A lower bound from overlapping impurity models for a cube in the attractive Hubbard model

The eight sites have one orbital each, and the 12 bonds are 1–2–3–4, 5–6–7–8, 1–4, 1–5, 2–6, 3–7, 4–8 and 5–8. The Hamiltonian is H = −t Σ hᵢⱼ + U Σ nᵢ↑nᵢ↓, where hᵢⱼ = Σσ (c†ᵢσ cⱼσ + h.c.) hops along a bond. Here t = 1 and U = −2, so energies are in units of t.

We bound E₀, the lowest energy of this finite lattice model with four electrons, by writing H as small impurity models plus free electrons.

Bounds are rounded outwards (lower ones down, upper ones up). Gaps and their percentages come from the printed numbers.

The one-electron levels are ±3 and ±1 (three times), so four free electrons leave an open shell, with two in the three orbitals at −1. The best determinant found gives −9.444 and a Lanczos vector of spin 0 over 784 determinants gives E₀ ≤ −9.844. The difference, 0.400, serves as the correlation energy.

Let P be the spin-summed density matrix of free electrons at a temperature τ. For τ = 2, the best of seven tried for single sites, the chemical potential is −2.54 and the occupations, each rounded from its full value, are 1.11, 0.63 (×3), 0.29 (×3) and 0.12. In P, site i is tied to just one other orbital, its bath fᵢ ∝ Σ Pᵢⱼcⱼ over j ≠ i. Since −2n↑n↓ = −(n − 1)² − (n − 1), we take from H, for each site, the two-orbital piece −(nᵢ − 1)² − vΣσ(c†ᵢσfᵢσ + h.c.) + a(nᵢ − 1) + b(Σσ f†ᵢσfᵢσ − 1), with fᵢ normalized. What remains has no interaction, and the lowest energies of all the parts add up to a lower bound, although the fᵢ overlap. A piece's lowest energy is taken over all electron numbers. Below, fᵢ is row i of 100P, rounded and without its smallest entries, for the first of the equivalent sites; v, a and b are tuned; and the slack is the piece's mean in the symmetry-averaged trial state less its bound.

sites | fᵢ ∝ | v | a | b | energy ≥ | slack
1, 2, 3, 4, 5, 6, 7, 8 | 17c₂ + 17c₄ + 17c₅ + 4c₃ + 4c₆ + 4c₈ | 0.35 | 0.24 | 0.14 | −1.3811 | 0.083

The 8 pieces add up to at least −11.0488. H's one-body matrix less theirs has eigenvalues e = −2.3894, −0.9650 (three times), 0.2066 (three times) and 1.6248, and the remainder is Σ e(n − 1) over those orbitals, plus (U/2)(4 − 8) = 4. With 4 electrons Σ e(n − 1) is at least −3.669, so E₀ ≥ 4 − 3.669 − 11.0488 = −10.7178. The 8 pieces' slacks add up to 0.664, which is 76% of the 0.8738 between this and the upper bound.

With P unrounded, τ sets how far the baths reach. A piece can also be a bond with its baths (orthogonalized to it and each other), any one-body terms and tuned shares of U. Each bound is found and verified in about 0.06 s for sites and 0.1 s for bonds, and gaps are shares of the correlation energy.

τ | neighbours' share of Σ Pᵢⱼ², i ≠ j | E₀ ≥ from 8 sites | gap | E₀ ≥ from 12 bonds | gap
0.1 | 80% | −10.851 | 252% | −10.211 | 92%
0.2 | 80% | −10.851 | 252% | −10.211 | 92%
0.3 | 80% | −10.850 | 252% | −10.211 | 92%
0.5 | 81% | −10.836 | 248% | −10.212 | 92%
0.7 | 84% | −10.811 | 242% | −10.215 | 93%
1 | 87% | −10.773 | 232% | −10.217 | 93%
2 | 95% | −10.702 | 215% | −10.293 | 112%

At τ = 0.1, the 24 connected triples with their baths (up to six orbitals, 3.9 s) give E₀ ≥ −10.059, a gap of 54%. Without baths, the bounds and gaps are −12.001 (539%) for sites, −11.491 (412%) for bonds, −11.031 (297%) for triples and −10.607 (191%) for connected sets of four. At best, −10.059 ≤ E₀ ≤ −9.844. At other U, the best of those temperatures give:

U | best determinant | E₀ ≤ | τ | E₀ ≥ from sites | gap | τ | E₀ ≥ from bonds | gap
−0.5 | −8.338 | −8.396 | 2 | −8.676 | 483% | 0.1 | −8.508 | 193%
−1 | −8.690 | −8.837 | 2 | −9.352 | 350% | 0.1 | −9.047 | 143%
−4 | −11.339 | −12.314 | 2 | −13.404 | 112% | 0.1 | −12.813 | 51%
−8 | −17.566 | −18.582 | 2 | −19.357 | 76% | 2 | −18.985 | 40%